The second electron miniband of a GaAs/AlGaAs superlattice with ten layers in 57.5 nm

At zero in-plane momentum, an electron's envelope u(z) has H = −(d/dz) p (d/dz) + V, with p = (38.1/m) meV nm² for a relative mass m. These model layers repeat without end:

layer | material | d (nm) | V (meV) | m
1 | Al0.2Ga0.8As | 2 | 165 | 0.084
2 | GaAs | 10 | 0 | 0.067
3 | Al0.4Ga0.6As | 2 | 330 | 0.1
4 | GaAs | 8 | 0 | 0.067
5 | Al0.2Ga0.8As | 3.5 | 165 | 0.084
6 | GaAs | 8 | 0 | 0.067
7 | Al0.2Ga0.8As | 4 | 165 | 0.084
8 | GaAs | 8 | 0 | 0.067
9 | Al0.2Ga0.8As | 4 | 165 | 0.084
10 | GaAs | 8 | 0 | 0.067

Enclose miniband 2 for all Bloch vectors, in meV.

All bounds are rounded outwards (lower ones down, upper ones up). Widths, gaps and percentages come from the printed bounds.

A free (Neumann) cut lets u jump, so it can only lower the levels. A hard (Dirichlet) one forces u = 0, and can only raise them. Neither leaves any dependence on the Bloch vector. Cutting all ten interfaces leaves boxes with levels V + p(jπ/d)², from j = 0 if free and j = 1 if hard. Here p ≈ 453.6, 568.7, 381, 568.7, 453.6, 568.7, 453.6, 568.7, 453.6, 568.7 and pπ²/d² ≈ 1119, 56.1, 940, 87.7, 365, 87.7, 280, 87.7, 280, 87.7. Rounded outwards, the free levels start 0, 0, 0 and the hard ones 57, 88, 88.

Cutting through the middles of layers 1, 3, 5, 7 and 9 leaves five wells.

between layers | lowest free levels ≥ | lowest hard levels ≤
1 and 3 | 22.51, 96.12 | 37.22, 149.68
3 and 5 | 33.91 | 48.26
5 and 7 | 31.99 | 43.52
7 and 9 | 32.68 | 42.69, 170.75
9 and 1 | 28.20, 117.26 | 47.69

Sorted, these put miniband 2 in [28.20, 42.69] and miniband 3 above 31.99, which doesn't separate them.

Each level is certified by a count. A layer's solution with end values u and w gives ⟨H − E⟩ = a(u² + w²) − 2buw, where q = √(|E − V|/p), a = pq cot qd and b = pq/sin qd (hyperbolic if E < V). Adding these forms gives an exact Schur complement, a cyclic matrix in which neighbouring interfaces couple by −b (the last by +b if u is antiperiodic). So the levels below E number Σ ⌊qd/π⌋, over layers with E > V, plus that matrix's negative pivots (Wittrick–Williams).

By Floquet theory the bottom of miniband 2 is the second antiperiodic level. At E = 33.49, with p and q unrounded in the later columns:

layer | E − V | q | qd | a | b
1 | −131.51 | 0.5385 | 1.077 | 308.351 | 188.232
2 | 33.49 | 0.2427 | 2.427 | −159.004 | 210.539
3 | −296.51 | 0.8822 | 1.764 | 356.431 | 118.630
4 | 33.49 | 0.2427 | 1.941 | −53.627 | 148.055
5 | −131.51 | 0.5385 | 1.885 | 255.766 | 75.943
6 | 33.49 | 0.2427 | 1.941 | −53.627 | 148.055
7 | −131.51 | 0.5385 | 2.154 | 250.898 | 57.453
8 | 33.49 | 0.2427 | 1.941 | −53.627 | 148.055
9 | −131.51 | 0.5385 | 2.154 | 250.898 | 57.453
10 | 33.49 | 0.2427 | 1.941 | −53.627 | 148.055

From the interface before layer 1, the diagonal is 254.724, 149.347, 197.427, 302.804, 202.139, 202.139, 197.271, 197.271, 197.271, 197.271 and the corner entry 148.055. These rounded entries have pivots 255, 10.3, −4127, 306, 131, 158, 58.5, 141, 41.6, 1.8, of the same signs as the exact ones, so the count is 0 + 1 = 1 and the bottom is above 33.49.

The top of miniband 2 is the second periodic level. At E = 34.04:

layer | E − V | q | qd | a | b
1 | −130.96 | 0.5373 | 1.075 | 308.0331 | 188.3738
2 | 34.04 | 0.2447 | 2.447 | −166.8822 | 217.2711
3 | −295.96 | 0.8814 | 1.763 | 356.1693 | 118.7258
4 | 34.04 | 0.2447 | 1.957 | −56.6238 | 150.2109
5 | −130.96 | 0.5373 | 1.881 | 255.3244 | 76.0977
6 | 34.04 | 0.2447 | 1.957 | −56.6238 | 150.2109
7 | −130.96 | 0.5373 | 2.149 | 250.4343 | 57.5988
8 | 34.04 | 0.2447 | 1.957 | −56.6238 | 150.2109
9 | −130.96 | 0.5373 | 2.149 | 250.4343 | 57.5988
10 | 34.04 | 0.2447 | 1.957 | −56.6238 | 150.2109

From the interface before layer 1, the diagonal is 251.4093, 141.1509, 189.2871, 299.5455, 198.7006, 198.7006, 193.8105, 193.8105, 193.8105, 193.8105 and the corner entry −150.2109. These rounded entries have pivots 251, 0.0078, −6053671, 300, 123, 152, 45.1, 120, 6.3, −2.1, of the same signs as the exact ones, so the count is 0 + 2 = 2 and the top is below 34.04.

Bisecting on the same count gives the levels for each choice of cut:

cut at | bottom ≥ | top ≤ | excess over the last row's width | time
every interface | 0 | 88 | 1.6×10⁴% | –
every barrier | 28.20 | 42.69 | 2573% | 0.3 s
middle of layer 1 only | 29.44 | 34.44 | 823% | 86 ms on average
middle of layer 2 only | 30.16 | 35.30 | 848% | –
middle of layer 3 only | 33.193 | 34.069 | 62% | –
middle of layer 4 only | 32.33 | 34.46 | 293% | –
middle of layer 5 only | 32.82 | 35.16 | 332% | –
middle of layer 6 only | 33.48 | 35.91 | 348% | –
middle of layer 7 only | 33.36 | 36.18 | 420% | –
middle of layer 8 only | 33.16 | 35.07 | 252% | –
middle of layer 9 only | 33.04 | 34.40 | 151% | –
middle of layer 10 only | 32.96 | 34.05 | 101% | –
no cut | 33.497 | 34.039 | – | 80 ms

The free cut in layer 1 loses about 4.1 at the bottom. Adding γu² just after it and subtracting γu² just before it changes nothing in the uncut crystal, but makes the bound 33.342 at γ = −200, 33.497 at γ = −410 and 33.401 at γ = −820 meV nm. These γ are chosen from the uncut crystal's edge state, as about half, once and twice its p(du/dz)/u ≈ −410 there.

With no cut, the bottom is also at most 33.498 and the top at least 34.038, so the width lies in [0.540, 0.542]. Miniband 1 ends in [25.763, 25.764], so the gap below lies in [7.733, 7.735]. Miniband 3 starts in [36.379, 36.380], so the gap above lies in [2.340, 2.342].